Choosing moments to bound the energy of a seven-site cluster with 12 bonds in the extended Hubbard model

The seven sites have one orbital each, and the 12 bonds are 1–2–3–4–5–6, 1–4, 1–7, 2–5, 2–6, 2–7, 3–6 and 4–7. The Hamiltonian is H = −t Σ hᵢⱼ + U Σ nᵢ↑nᵢ↓ + V Σ (nᵢ − 1)(nⱼ − 1), where hᵢⱼ = Σσ (c†ᵢσ cⱼσ + h.c.) hops along a bond. Here t = 1, U = 2 and V = 1 on the bonds, so energies are in units of t.

E₀ is the lowest energy of this finite lattice model with six electrons. Which of nine families of constraints raise a lower bound on it most cheaply?

Bounds are rounded outwards (lower ones down, upper ones up). Unless stated otherwise, gaps and percentages come from the printed numbers.

The one-electron levels are −3.526, −1.321, −0.123, 0, 1, 1.305 and 2.665, so six free electrons close a shell below a gap of 0.123, at a total of −9.94. With the interaction, the best determinant found gives E₀ ≤ −9.128, and a Lanczos vector of spin 0 over 1225 determinants gives E₀ ≤ −9.286. Their difference, 0.158, serves as the correlation energy.

A ground state makes the matrix ⟨A†B⟩ positive semidefinite for A, B in any list of operators, and has ⟨A†(Σnᵢ − 6)⟩ = 0, so the least ⟨H⟩ under these conditions is a lower bound. The first list has 1, cᵢσ, nᵢ, nᵢ↑nᵢ↓, cᵢ↑cᵢ↓, the spins Sᵢ and their adjoints. Averaging over spin rotations and the four permutations of the sites that preserve H leaves 92 unknown moments, and the bound is −11.944. No state has the optimal moments found. They make site 2 empty, single and double with probabilities p₀ = 0.387, p₁ = 0.000 and p₂ = 0.613, for which Cauchy–Schwarz limits √(⟨h₁₂⟩² + ⟨h₂₃⟩² + ⟨h₂₅⟩² + ⟨h₂₆⟩² + ⟨h₂₇⟩²) to √(8p₁)(√p₀ + √p₂) = 0.00, yet they have √(0.914² + 0.166² + 0.166² + 1.152² + 0.914²) = 1.75.

At site 1 the equations of motion are
  [c₁↑, H] = −c₂↑ − c₄↑ − c₇↑ + 2n₁↓c₁↑ + φc₁↑,
  [n₁↓c₁↑, H] = 2n₁↓c₁↑ + φn₁↓c₁↑ − (n₁↓c₂↑ − S⁻₁c₂↓ + c†₂↓c₁↑c₁↓) − (n₁↓c₄↑ − S⁻₁c₄↓ + c†₄↓c₁↑c₁↓) − (n₁↓c₇↑ − S⁻₁c₇↓ + c†₇↓c₁↑c₁↓),
where φ = (n₂ − 1) + (n₄ − 1) + (n₇ − 1) is the potential of the other sites.
They suggest some of these nine candidates, each taken together with adjoints, spin-rotated images and i ↔ j:
- Hubbard operators: nᵢ↓cᵢ↑ on the 7 sites
- bond hops: c†ᵢσ cⱼσ′ on the 12 bonds
- bond pairs: cᵢσ cⱼσ′ on the 12 bonds
- spin-dressed electrons: Sᶻᵢcⱼ↑ + S⁻ᵢcⱼ↓ on the 12 bonds
- charge-dressed electrons: nᵢcⱼ↑ on the 12 bonds
- spin twists: Sᵢ×Sⱼ on the 12 bonds
- distant pair dressings: c†ₖ↓cᵢ↑cᵢ↓ on the 9 pairs i, k two bonds apart
- three-site density matrices: ρ ⪰ 0 on the 23 connected triples
- stationarity conditions: ⟨[H, A†B]⟩ = 0, true of any eigenstate, for A and B of the form cᵢ↑ or nᵢ↓cᵢ↑

Each round tries every candidate left. The table gives the share of the remaining gap that it closes, and in brackets the moments that it adds. Of those that close at least 2% and a third of the round's largest share, the best per added moment is kept. A row ends when its family is kept. We stop after six rounds. Figures for sets whose bounds aren't printed use unrounded values.

candidate | round 1 | round 2 | round 3 | round 4 | round 5 | round 6
Hubbard operators | 27% (34)
bond hops | 72% (170) | 63% (157) | 25% (119)
bond pairs | 39% (96) | 22% (83) | 5% (67) | 16% (32)
spin-dressed electrons | 5% (166) | 2% (184) | 42% (271) | 46% (240) | 41% (240)
charge-dressed electrons | 66% (160) | 81% (178)
spin twists | 0% (26) | 0% (26) | 0% (26) | 1% (73) | 0.4% (73) | 0.4% (46)
distant pair dressings | 18% (85) | 20% (110) | 12% (208) | 6% (198) | 5% (178) | 7% (237)
three-site density matrices | 65% (720) | 60% (686) | 40% (570) | 43% (508) | 34% (493) | 30% (405)
stationarity conditions | 0% (42) | 0% (42) | 1% (32) | 10% (19) | 13% (17) | 7% (17)

round | added | moments | largest block | seconds for the kept set | E₀ ≥ | gap/correlation energy
1 | Hubbard operators | 126 | 10 | 0.04 | −11.234 | 1233%
2 | charge-dressed electrons | 304 | 23 | 0.1 | −9.655 | 234%
3 | bond hops | 423 | 23 | 0.2 | −9.563 | 175%
4 | bond pairs | 455 | 23 | 0.2 | −9.519 | 147%
5 | spin-dressed electrons | 695 | 36 | 0.7 | −9.423 | 87%
6 | three-site density matrices | 1100 | 36 | 1.6 | −9.382 | 61%

The spin-dressed electrons work together with the charge-dressed electrons: they raise the bound by 0.044 in round 2, but by 0.154 in round 3. Once the charge-dressed electrons are in, the gain from bond hops falls from 1.220 to 0.092. Leaving one family out of the final set multiplies its gap by 1.95 (Hubbard operators), 4.1 (charge-dressed electrons), 1.51 (bond hops), 1.06 (bond pairs), 1.60 (spin-dressed electrons) and 1.43 (three-site density matrices).

Here are some uncertified moments of the optima found, beside the symmetry-averaged trial state's. Spin correlations are left out where the energy needn't fix them yet.

moment | round 1 | round 2 | round 6 | trial state
⟨n₁⟩ | 0.717 | 0.702 | 0.660 | 0.639
⟨n₂⟩ | 1.151 | 1.135 | 1.231 | 1.323
⟨n₃⟩ | 0.626 | 0.627 | 0.536 | 0.407
⟨n₄⟩ | 1.263 | 1.282 | 1.407 | 1.544
⟨n₆⟩ | 0.900 | 0.927 | 0.970 | 1.041
⟨n₁↑n₁↓⟩ | 0.098 | 0.097 | 0.084 | 0.082
⟨n₂↑n₂↓⟩ | 0.416 | 0.338 | 0.371 | 0.419
⟨n₃↑n₃↓⟩ | 0.175 | 0.061 | 0.051 | 0.025
⟨n₄↑n₄↓⟩ | 0.499 | 0.442 | 0.503 | 0.588
⟨n₆↑n₆↓⟩ | 0.210 | 0.187 | 0.207 | 0.246
⟨h₁₂⟩ | 0.856 | 0.810 | 0.893 | 0.965
⟨h₁₄⟩ | 0.664 | 0.683 | 0.629 | 0.604
⟨h₁₇⟩ | 1.408 | 1.342 | 1.299 | 1.267
⟨h₂₃⟩ | 0.320 | 0.390 | 0.315 | 0.244
⟨h₂₆⟩ | 1.049 | 0.969 | 0.935 | 0.914
⟨h₃₄⟩ | 0.795 | 0.710 | 0.767 | 0.796
⟨h₃₆⟩ | 1.025 | 1.009 | 1.010 | 1.041
⟨S₁·S₂⟩ | – | – | −0.087 | −0.098
⟨S₁·S₄⟩ | – | – | −0.039 | −0.034
⟨S₁·S₇⟩ | – | – | −0.187 | −0.168
⟨S₂·S₃⟩ | – | – | −0.009 | −0.001
⟨S₂·S₆⟩ | – | – | −0.096 | −0.085
⟨S₃·S₄⟩ | – | – | −0.063 | −0.063

With the multipliers checked in interval arithmetic, the families kept give −9.382 ≤ E₀ ≤ −9.286. For other values of V, here is the bracket with the first list and Hubbard operators, and the share of it that one more family closes.

V | 0 | 0.25 | 0.5 | 2
E₀ ≤ | −7.998 | −8.180 | −8.378 | −13.515
E₀ ≥ | −8.488 | −8.911 | −9.403 | −16.519
bond hops | 2% | 30% | 45% | 68%
bond pairs | 0% | 4% | 6% | 29%
spin-dressed electrons | 71% | 34% | 14% | 4%
charge-dressed electrons | 12% | 43% | 58% | 89%
spin twists | 0% | 0% | 0% | 0%
distant pair dressings | 17% | 32% | 17% | 35%
three-site density matrices | 48% | 62% | 60% | 79%
stationarity conditions | 0.2% | 0% | 0% | 0%